Spectral gap of a quantum graph with 14 vertices and 22 wires

The wires are BM, CD, GN, HI, IK of length 1; BK, CE, EG, FH, FI, GH, HK, IJ of length 2; AB, AC, AL, CF, DE, DF, EI, EK, FJ of length 4. The Hamiltonian is −d²/dx², with ψ continuous and outgoing slopes that add up to zero at each vertex, so λ₁ = 0. Bound the gap λ₂. How far does it fall when a wire is cut at its midpoint?

Bounds are rounded outwards (lower ones down, upper ones up). Percentages and ratios come from the printed bounds.

Cutting AL, BM or GN disconnects the graph, so rearrangement compares it only with an interval of the same length 57 (Nicaise): λ₂ ≥ π²/3249 ≥ 0.00303.

From above, take ψ linear on each wire, with A = 8, B = 3, C = 0, D = −1, E = −2, F = −2, G = −2, H = −2, I = −2, J = −3, K = −1, L = 12, M = 3, N = −2.

wire | ℓ | ∫ψ′² | ∫ψ | ∫ψ²
AB | 4 | 25/4 | 22 | 388/3
AC | 4 | 16 | 16 | 256/3
AL | 4 | 4 | 40 | 1216/3
BK | 2 | 8 | 2 | 14/3
BM | 1 | 0 | 3 | 9
CD | 1 | 1 | −1/2 | 1/3
CE | 2 | 2 | −2 | 8/3
CF | 4 | 1 | −4 | 16/3
DE | 4 | 1/4 | −6 | 28/3
DF | 4 | 1/4 | −6 | 28/3
EG | 2 | 0 | −4 | 8
EI | 4 | 0 | −8 | 16
EK | 4 | 1/4 | −6 | 28/3
FH | 2 | 0 | −4 | 8
FI | 2 | 0 | −4 | 8
FJ | 4 | 1/4 | −10 | 76/3
GH | 2 | 0 | −4 | 8
GN | 1 | 0 | −2 | 4
HI | 1 | 0 | −2 | 4
HK | 2 | 1/2 | −3 | 14/3
IJ | 2 | 1/2 | −5 | 38/3
IK | 1 | 1 | −3/2 | 7/3
all | 57 | 165/4 | 11 | 771

With its mean removed, λ₂ ≤ (165/4)/(771 − 11²/57) = 9405/175304 ≤ 0.05365.

On all such functions, ∫ψ′² − 0.051∫ψ² has the diagonal (0.546, 1.631, 1.813, 1.347, 1.478, 1.478, 1.915, 2.381, 3.08, 0.648, 2.097, 0.182, 0.983, 0.983) and the off-diagonals −1.0085 for ℓ = 1, −0.517 for ℓ = 2 and −0.284 for ℓ = 4. Of its pivots 0.546, 1.48, 1.65, 0.731, 0.824, 0.881, 1.49, 1.76, 0.914, −0.463, 8.29, 0.036, 0.293, 0.158, one is negative, so these functions' gap exceeds 0.051. The rest of a general ψ vanishes at the vertices, adds its energy without a cross term, and costs at least π²/16. By Cauchy–Schwarz, 1/λ₂ ≤ 1/0.051 + 16/π², so λ₂ ≥ 0.04710. Dividing the wires into equal elements, the same two arguments give:

length | nodes | lower | upper | width/upper | time
1 | 49 | 0.04969 | 0.04996 | 0.54% | 4 ms
1/2 | 106 | 0.049733 | 0.049797 | 0.13% | 10 ms
1/4 | 220 | 0.049741 | 0.049758 | 0.034% | 40 ms
1/8 | 448 | 0.0497437 | 0.0497478 | 0.0082% | 0.2 s

On a wire of length ℓ, a solution of energy k² is fixed by its end values, which allows an exact count. The number of levels below k² is Σ⌊kℓ/π⌋ plus the number of negative Gaussian pivots of the vertex matrix with diagonal Σ cot kℓ and off-diagonals −1/sin kℓ.

Here every kℓ is below π, so only the pivots count.

k | pivots, A to N | count
0.22303 | 2.42, 6.62, 7.36, 3.25, 3.61, 3.79, 6.61, 7.76, 3.36, −3.60, 30.0, 0.125, 1.17, 0.0013 | 1
0.22304 | 2.42, 6.62, 7.36, 3.24, 3.61, 3.79, 6.61, 7.76, 3.36, −3.60, 30.0, 0.125, 1.17, −0.0014 | 2

The count alone gives 0.0497423 ≤ λ₂ ≤ 0.0497469, and its lower bound is 16 times the first one. The elements' best lower bound is sharper, so in all 0.0497437 ≤ λ₂ ≤ 0.0497469.

A cut only removes a constraint, so it cannot raise λ₂. The same count is repeated for each wire that lies on a loop.

cut | trial ψ at its vertices | new λ₂ ≥ | new λ₂ ≤ | change of midpoint
AC | 8, 0 | 0.020512 | 0.020513 | −59%
AB | 8, 3 | 0.028261 | 0.028262 | −43%
BK | 3, −1 | 0.019804 | 0.019805 | −60%
CE | 0, −2 | 0.046276 | 0.046277 | −7.0%
CF | 0, −2 | 0.047289 | 0.047290 | −4.9%
CD | 0, −1 | 0.045767 | 0.045768 | −8.0%
DE | −1, −2 | 0.049473 | 0.049474 | −0.55%
DF | −1, −2 | 0.048726 | 0.048728 | −2.0%
EK | −2, −1 | 0.049473 | 0.049474 | −0.55%
FJ | −2, −3 | 0.049619 | 0.049620 | −0.25%
HK | −2, −1 | 0.048613 | 0.048614 | −2.3%
IJ | −2, −3 | 0.048260 | 0.048261 | −3.0%
IK | −2, −1 | 0.046216 | 0.046217 | −7.1%
EG | −2, −2 | 0.049015 | 0.049016 | −1.5%
EI | −2, −2 | 0.049691 | 0.049692 | −0.11%
FH | −2, −2 | 0.049703 | 0.049704 | −0.08%
FI | −2, −2 | 0.049682 | 0.049683 | −0.13%
GH | −2, −2 | 0.049658 | 0.049659 | −0.17%
HI | −2, −2 | 0.049736 | 0.049737 | −0.02%

Among these, the largest fall is 60%, for BK.